Symmetry sectors of spinless fermions on a triangular prism

The bonds ⟨ij⟩ are 1–2, 1–3, 1–4, 2–3, 2–5, 3–6, 4–5, 4–6, 5–6. N fermions have H = Σ [V nᵢnⱼ − t(cᵢ†cⱼ + cⱼ†cᵢ)]. Enclose the lowest eigenvalue E₀, and find its symmetry, for
  (a) N = 4; t = 1 on 1–4, 2–5, 3–6 and 2 elsewhere; V = −2
  (b) N = 4; t = 1; V = −2
  (c) N = 4; t = 1; V = 1

The distance from E₀ to the levels of any other sector is rounded down.

(a) Label each site by its occupation, and order the creation operators by site. A symmetry relabels them, and reordering gives a sign. Split the 15 states by their signs under the site swap (1 4)(2 5)(3 6) and the site swap (1 4)(2 6)(3 5). In a sector, the amplitudes of a few configurations fix the rest, and each row below gives Hψ at one of them.

Sector (+ +), on 111010, 110110, 110101, 110011, 011011: [[−6, 0, 0, 0, 0], [0, −8, −4, 4, 0], [0, −4, −6, −4, 0], [0, 2, −2, −4, 2], [0, 0, 0, 8, −8]]. Its characteristic polynomial is x⁵ + 32x⁴ + 356x³ + 1504x² + 928x − 5376 = (x + 6)(x² + 10x − 16)(x² + 16x + 56). The factor x² + 10x − 16 first vanishes at −5 − √41 ≈ −11.40 and x² + 16x + 56 first vanishes at −8 − 2√2 ≈ −10.83. The lowest root is −5 − √41 ≈ −11.4031.

Sector (+ −), on 111100, 111010, 110110, 110011: [[−8, −4, 0, 0], [−2, −10, 0, 0], [0, 0, −8, 4], [0, 0, 2, −8]]. Each diagonal entry, less the sizes of the rest of its row, gives the start of a Gershgorin disc: −12, −12, −12, −10. So no level is below −12.

Sector (− +), on 111100, 111010, 110101, 110011: [[−8, −4, 2, 0], [−2, −10, 0, 2], [2, 0, −6, −4], [0, 2, −2, −8]]. Its polynomial is x⁴ + 32x³ + 356x² + 1600x + 2320 = (x² + 10x + 20)(x² + 22x + 116). The factor x² + 22x + 116 first vanishes at −11 − √5 ≈ −13.24 and x² + 10x + 20 first vanishes at −5 − √5 ≈ −7.24. The lowest root is −11 − √5 ≈ −13.2361.

Sector (− −), on 111010, 110011: [[−6, 2], [2, −4]]. Gershgorin's discs start at −8, −6. So no level is below −8.

So E₀ = −11 − √5 ≈ −13.2361, in sector (− +). Every level of the other sectors is at least 1.23 higher. A bound from the fully symmetric sector alone would have been false.

(b) Split the 15 states by their signs under the site swap (1 4)(2 5)(3 6) and the site swap (1 4)(2 6)(3 5).

Sector (+ +), on 111010, 110110, 110101, 110011, 011011: [[−7, 0, 0, 0, 0], [0, −8, −2, 2, 0], [0, −2, −6, −2, 0], [0, 1, −1, −5, 1], [0, 0, 0, 4, −8]]. Its polynomial is x⁵ + 34x⁴ + 447x³ + 2814x² + 8352x + 9072 = (x + 6)(x + 7)(x + 9)(x² + 12x + 24). The lowest root is −6 − 2√3 ≈ −9.4641.

Sector (+ −), on 111100, 111010, 110110, 110011: [[−8, −2, 0, 0], [−1, −9, 0, 0], [0, 0, −8, 2], [0, 0, 1, −7]]. Gershgorin's discs start at −10, −10, −10, −8. So no level is below −10.

Sector (− +), on 111100, 111010, 110101, 110011: [[−8, −2, 2, 0], [−1, −9, 0, 2], [2, 0, −6, −2], [0, 2, −1, −7]]. Its polynomial is x⁴ + 30x³ + 323x² + 1470x + 2356 = (x² + 12x + 31)(x² + 18x + 76). The factor x² + 18x + 76 first vanishes at −9 − √5 ≈ −11.24 and x² + 12x + 31 first vanishes at −6 − √5 ≈ −8.24. The lowest root is −9 − √5 ≈ −11.2361.

Sector (− −), on 111010, 110011: [[−7, 2], [2, −5]]. Gershgorin's discs start at −9, −7. So no level is below −9.

So E₀ = −9 − √5 ≈ −11.2361, in sector (− +). Every level of the other sectors is at least 1.23 higher. A bound from the fully symmetric sector alone would have been false.

(c) Split the 15 states by their signs under the site swap (1 4)(2 5)(3 6) and the site swap (1 4)(2 6)(3 5).

Sector (+ +), on 111010, 110110, 110101, 110011, 011011: [[5, 0, 0, 0, 0], [0, 4, −2, 2, 0], [0, −2, 3, −2, 0], [0, 1, −1, 4, 1], [0, 0, 0, 4, 4]]. Its polynomial is x⁵ − 20x⁴ + 147x³ − 486x² + 702x − 360 = (x − 5)(x² − 6x + 6)(x² − 9x + 12). The factor x² − 6x + 6 first vanishes at 3 − √3 ≈ 1.27 and x² − 9x + 12 first vanishes at 9/2 − √33/2 ≈ 1.63. The lowest root is 3 − √3 ≈ 1.2679.

Sector (+ −), on 111100, 111010, 110110, 110011: [[4, −2, 0, 0], [−1, 3, 0, 0], [0, 0, 4, 2], [0, 0, 1, 2]]. Gershgorin's discs start at 2, 2, 2, 1. So no level is below 1.

Sector (− +), on 111100, 111010, 110101, 110011: [[4, −2, 2, 0], [−1, 3, 0, 2], [2, 0, 3, −2], [0, 2, −1, 2]]. Its polynomial is x⁴ − 12x³ + 41x² − 30x − 32 = (x² − 3x − 2)(x² − 9x + 16). The factor x² − 3x − 2 first vanishes at 3/2 − √17/2 ≈ −0.56 and x² − 9x + 16 first vanishes at 9/2 − √17/2 ≈ 2.44. The lowest root is 3/2 − √17/2 ≈ −0.5616.

Sector (− −), on 111010, 110011: [[5, 2], [2, 4]]. Gershgorin's discs start at 3, 2. So no level is below 2.

So E₀ = 3/2 − √17/2 ≈ −0.5616, in sector (− +). Every level of the other sectors is at least 1.56 higher. A bound from the fully symmetric sector alone would have been false.